Classical Heisenberg spins on the body-centred tetragonal lattice, with J₁, J₂, J₃, J₄ and J₆′

The infinite body-centred tetragonal lattice consists of the integer points (x, y, z) with all three coordinates even or all odd, with metric R² = x² + y² + 3z². Each site has a classical unit vector S in three dimensions, and H = Σ J Sᵢ·Sⱼ, counting each pair once, with couplings labelled by symmetry class.

class | R² | example | pairs per site
1 | 4 | (0,0,0) to (2,0,0) | 2
2 | 5 | (0,0,0) to (1,1,1) | 4
3 | 8 | (0,0,0) to (2,2,0) | 2
4 | 12 | (0,0,0) to (0,0,2) | 1
6′ | 16 | (0,0,0) to (4,0,0), Δz = 0 | 2

Bound the ground-state energy per site, E₀, for (J₁, J₂, J₃, J₄, J₆′) = (6, 3, 3, −4, −2), (−12, 11, −2, 4, −2), (−8, −2, 1, 1, 2) and (−3, 2, 1, −1, 1).

Decimal bounds are rounded outwards (lower ones down, upper ones up). The field that saturates the spins is rounded up, and gaps come from the printed bounds.

The Luttinger–Tisza method relaxes |S| = 1 on every site to ⟨|S|²⟩ = 1 on average. The energy is then a quadratic form in Fourier modes, so E₀ ≥ min λ(k), where λ is Λ = ½ Σ J e^(ik·r), summed over the separations r. Here k·r = ux + vy + wz.
Λ = J₁(cos 2u + cos 2v) + 4J₂ cos u cos v cos w + 2J₃ cos 2u cos 2v + J₄ cos 2w + J₆′(cos 4u + cos 4v)

Symmetric points of the zone give:
k₁ = (0°, 0°, 0°): 2J₁ + 4J₂ + 2J₃ + J₄ + 2J₆′
k₂ = (90°, 90°, 0°): 2J₃ + J₄ + 2J₆′ − 2J₁
k₃ = (90°, 0°, 90°): 2J₆′ − 2J₃ − J₄
k₄ = (0°, 0°, 180°): 2J₁ − 4J₂ + 2J₃ + J₄ + 2J₆′
k₅ = (90°, 90°, 90°): 2J₃ + 2J₆′ − 2J₁ − J₄

For (6, 3, 3, −4, −2), in terms of each class's mean C = ⟨Sᵢ·Sⱼ⟩, the energy per site is E = 12C₁ + 12C₂ + 6C₃ − 4C₄ − 4C₆′ ≥ −38. A squared sum of the spins a, b, c, … of a cluster is never negative, and averaging it over the cluster's symmetry images constrains these means. Brackets give the classes of its pairs. Elaborate squares can do better than simple ones, but are listed only where they match the best bound from λ.
On the 5-site cluster a (0,0,0), b (2,0,0), c (0,2,0), d (2,2,0), e (1,1,1) [ab, ac, bd, cd in class 1; ae, be, ce, de in 2; ad, bc in 3], L₁ = ⟨|a + b + c + d + e|²⟩ = 5 + 8C₁ + 8C₂ + 4C₃ ≥ 0. So E + 31/2 = (3/2)L₁ + 4(1 − C₄) + 4(1 − C₆′) ≥ 0.
In floating point, λ = 22, −14, −6, −2, −6 at the symmetric points. A numerical search suggests the line k = (q, 0, 0). Along it, with t = cos q, λ = −16t⁴ + 40t² + 12t − 14, which is least at t = −0.1529. The least found is −14.9084, at k = (98.8°, 0°, 0°). A grid of N steps along each reciprocal period misses at most B(2π/N)²/8, where B sums bounds on Λ's second derivatives in those phases. With B = 88, the grids N = 8, 64, 8192 (refined only where needed, in interval arithmetic) have the least λ = −14, −14.8856, −14.9084, and so prove E₀ ≥ −20.8, −14.992, −14.9085.
Coplanar spins at azimuth k·r on the site at r, with k = (98.8°, 0°, 0°), all at polar angle 90° (as whenever none is given), have C = (0.023405, −0.152986, −0.953191, 1, 0.908572) and E ≤ −14.9084. So −14.9085 ≤ E₀ ≤ −14.9084. Relative to the size of the upper bound, the gaps were 155% (bonds), 4.0% (squares) and 0.00067% (Luttinger–Tisza, all from the grid and rounding). The lower bound used only ⟨|S|²⟩ = 1, so it holds for every mode. The uniform mode has eigenvalue 22, so at magnetization M, E ≥ −14.9085 + 36.9085M², and a field h ≥ 73.82, which adds −hM, saturates the spins.

For (−12, 11, −2, 4, −2), E = −24C₁ + 44C₂ − 4C₃ + 4C₄ − 4C₆′ ≥ −80.
On the triangle a (0,0,0), b (1,1,1), c (0,0,2) [ab, bc in 2; ac in 4], ⟨|a + 2b + c|²⟩ = 6 + 8C₂ + 2C₄, so L₂ = 3 + 4C₂ + C₄ ≥ 0. So E + 72 = 4L₂ + 24(1 − C₁) + 28(1 + C₂) + 4(1 − C₃) + 4(1 − C₆′) ≥ 0.
Here λ = 16, 20, −4, −72, 12 at the symmetric points. The least found is −72, at k₄.
Collinear spins with k = (0°, 0°, 180°) have C = (1, −1, 1, 1, 1) and E = −72. So E₀ = −72. The gaps were 11% (bonds) and 0 (squares).

For (−8, −2, 1, 1, 2), E = −16C₁ − 8C₂ + 2C₃ + C₄ + 4C₆′ ≥ −31.
On (−2,0,0), (0,0,0), (2,0,0) [ab, bc in 1; ac in 6′], ⟨|2b − a − c|²⟩ = 6 − 8C₁ + 2C₆′, so L₃ = 3 − 4C₁ + C₆′ ≥ 0.
On the rhombus a (0,0,0), b (−1,−1,1), c (1,1,1), d (0,0,2) [ab, ac, bd, cd in 2; bc in 3; ad in 4], ⟨|b + c − a − d|²⟩ = 4 − 8C₂ + 2C₃ + 2C₄, so L₄ = 2 − 4C₂ + C₃ + C₄ ≥ 0. So E + 17 = 4L₃ + 2L₄ + (1 − C₄) ≥ 0.
Here λ = −17, 23, 1, −1, 21 at the symmetric points. The least found is −17, at k₁.
Collinear spins with k = (0°, 0°, 0°) have C = (1, 1, 1, 1, 1) and E = −17. So E₀ = −17. The gaps were 82% (bonds) and 0 (squares).

For (−3, 2, 1, −1, 1), E = −6C₁ + 8C₂ + 2C₃ − C₄ + 2C₆′ ≥ −19.
On the square a (0,−2,0), b (−2,0,0), c (2,0,0), d (0,2,0) [ab, ac, bd, cd in 3; ad, bc in 6′], ⟨|b + c − a − d|²⟩ = 4 − 8C₃ + 4C₆′, so L₅ = 1 − 2C₃ + C₆′ ≥ 0.
On (0,0,0), (2,2,0), (1,1,1) [ac, bc in 2; ab in 3], ⟨|a + b + 2c|²⟩ = 6 + 8C₂ + 2C₃, so L₆ = 3 + 4C₂ + C₃ ≥ 0.
On the square a (0,0,0), b (2,0,0), c (0,2,0), d (2,2,0) [ab, ac, bd, cd in 1; ad, bc in 3], ⟨|b + c − a − d|²⟩ = 4 − 8C₁ + 4C₃, so L₇ = 1 − 2C₁ + C₃ ≥ 0.
On the sites of L₃, L₈ = ⟨|a − b + c|²⟩ = 3 − 4C₁ + 2C₆′ ≥ 0. So E + 23/2 = L₅ + 2L₆ + 2L₇ + (1/2)L₈ + (1 − C₄) ≥ 0.
Here λ = 5, 9, 1, −11, 11 at the symmetric points. A numerical search suggests the line k = (q, q, 180°). Along it, with t = cos 2q, λ = 6t² − 10t − 7, which is least at t = 5/6, where it is −67/6. The least found is −67/6, at k = (16.8°, 16.8°, 180°). With B = 40, the grids N = 8, 64, 8192 have the least λ = −11.0711, −11.1666, −11.16667, and so prove E₀ ≥ −14.2, −11.215, −11.1667, in 0.1 s.
Coplanar spins with k = (16.8°, 16.8°, 180°) have C = (0.83292, −0.91646, 0.69376, 1, 0.38752) and E ≤ −11.1666. So −11.1667 ≤ E₀ ≤ −11.1666. The gaps were 70% (bonds), 3.0% (squares) and 0.00090% (Luttinger–Tisza, all from the grid and rounding).